A waveguide of width 4 with two bulges

x | 0 | 3 | 7 | 9 | 11 | 15 | 17 | 18 | 19 | 22 | 24 | 30
ceiling | 4 | 7 | 7 | 5 | 6 | 5 | 5 | 2 | 1 | −1 | 0 | 0
floor | 0 | 1 | −1 | −1 | −2 | −3 | −3 | −5 | −4 | −3 | −3 | −4

Two hard walls run straight between these heights, and level beyond them. Bound the eigenvalues λₙ of −∇² below the continuum.

Bounds are rounded outwards (lower ones down, upper ones up), and all levels with the potential V are rounded down. Gaps and percentages come from the printed numbers, and those over 300% keep two significant digits.

The continuum's edge is π²/16 = 0.6168503. A cross-section of width w costs at least V = π²/w², so the lowest level of −f″ + Vf is a lower bound. Trial states f(x) times the local transverse ground state instead see W = V + (π²(a² + ab + b²)/3 + (a − b)²/4)/w², where a and b are the floor's and ceiling's slopes. So every level of −f″ + Wf is an upper bound (Born–Huang).

x | w | a, b | Ww²
0 to 3 | 4 to 6 | 1/3, 1 | 40π²/27 + 1/9 = 14.73
3 to 7 | 6 to 8 | −1/2, 0 | 13π²/12 + 1/16 = 10.75
7 to 9 | 8 to 6 | 0, −1 | 4π²/3 + 1/4 = 13.41
9 to 11 | 6 to 8 | −1/2, 1/2 | 13π²/12 + 1/4 = 10.94
11 to 15 | 8 | −1/4, −1/4 | 17π²/16 = 10.49
15 to 17 | 8 | 0, 0 | π² = 9.870
17 to 18 | 8 to 7 | −2, −3 | 22π²/3 + 1/4 = 72.63
18 to 19 | 7 to 5 | 1, −1 | 4π²/3 + 1 = 14.16
19 to 22 | 5 to 2 | 1/3, −2/3 | 10π²/9 + 1/4 = 11.22
22 to 24 | 2 to 3 | 0, 1/2 | 13π²/12 + 1/16 = 10.75
24 to 30 | 3 to 4 | −1/6, 0 | 109π²/108 + 1/144 = 9.968

At the energy edge − κ², the solution that decays on the left starts with f′/f = κ. By Sturm, a level lies lower exactly if f has a node or ends with f′/f < −κ. In unit steps, integrate with each step's least V at κ = 0.66, and with its largest W at κ = 0.6. The integration carries unrounded values.

to x | w there | least V | f′/f | largest W | f′/f
1 | 14/3 | 0.453 | 0.566 | 0.921 | 0.768
2 | 16/3 | 0.347 | 0.471 | 0.677 | 0.679
3 | 6 | 0.274 | 0.385 | 0.518 | 0.566
4 | 13/2 | 0.234 | 0.317 | 0.299 | 0.390
5 | 7 | 0.201 | 0.256 | 0.255 | 0.279
6 | 15/2 | 0.175 | 0.199 | 0.219 | 0.188
7 | 8 | 0.154 | 0.143 | 0.191 | 0.101
8 | 7 | 0.154 | 0.101 | 0.274 | 0.107
9 | 6 | 0.201 | 0.110 | 0.372 | 0.198
10 | 7 | 0.201 | 0.117 | 0.304 | 0.205
11 | 8 | 0.154 | 0.081 | 0.223 | 0.141
12 | 8 | 0.154 | 0.049 | 0.164 | 0.040
13 | 8 | 0.154 | 0.021 | 0.164 | −0.054
14 | 8 | 0.154 | −0.006 | 0.164 | −0.159
15 | 8 | 0.154 | −0.034 | 0.164 | −0.305
16 | 8 | 0.154 | −0.063 | 0.154 | −0.602
17 | 8 | 0.154 | −0.097 | 0.154 | −1.878
18 | 7 | 0.154 | −0.137 | 1.482 | node
19 | 5 | 0.201 | −0.136 | 0.566 | –
20 | 4 | 0.395 | 0.073 | 0.701 | –
21 | 3 | 0.617 | 0.427 | 1.246 | –
22 | 2 | 1.097 | 0.855 | 2.804 | –
23 | 5/2 | 1.579 | 1.147 | 2.689 | –
24 | 3 | 1.097 | 0.983 | 1.721 | –
25 | 19/6 | 0.984 | 0.910 | 1.108 | –
26 | 10/3 | 0.888 | 0.853 | 0.994 | –
27 | 7/2 | 0.806 | 0.803 | 0.897 | –
28 | 11/3 | 0.734 | 0.757 | 0.814 | –
29 | 23/6 | 0.672 | 0.714 | 0.741 | –
30 | 4 | 0.617 | 0.674 | 0.678 | –

The first ends above −0.66 with no node, so no level is below 0.1812. The second has a node, so λ₁ ≤ 0.2569. These and finer steps give these levels, where with V only the first is a bound:

step | levels with V | with W
1 | 0.1901, 0.2654, 0.3819, 0.5185 | 0.2507, 0.3580, 0.5377
1/4 | 0.1986, 0.2775, 0.3999, 0.5416 | 0.2402, 0.3408, 0.5151
1/32 | 0.2012, 0.2815, 0.4056, 0.5489 | 0.2372, 0.3365, 0.5089

Cutting off a lead 1.5 widths down with a Robin wall of coefficient κ leaves a tail that costs at least its threshold minus κ². So λₙ is at least the smaller of that and the cut region's n-th level, which finite elements bound by Lehmann–Goerisch. The same functions, with tails that decay at the rate κ, give upper bounds. Binding is the edge minus the upper bound.

n | κ | lower | upper | binding/edge | gap/binding
1 | 0.6253 | 0.225676 | 0.225678 | 63.4% | 0.00051%
2 | 0.5456 | 0.319009 | 0.319011 | 48.3% | 0.00067%
3 | 0.4027 | 0.454628 | 0.454631 | 26.3% | 0.0018%
4 | 0.1293 | 0.600095 | 0.600103 | 2.71% | 0.048%

Neumann cuts at x = 0 and 30 leave level 5 at or above 0.7163, so exactly four levels lie below the edge. Of the binding energies of the first four, in steps of 1/32, V gives 106%, 113%, 130% and 410%, and W gives 97%, 94%, 67% and nothing.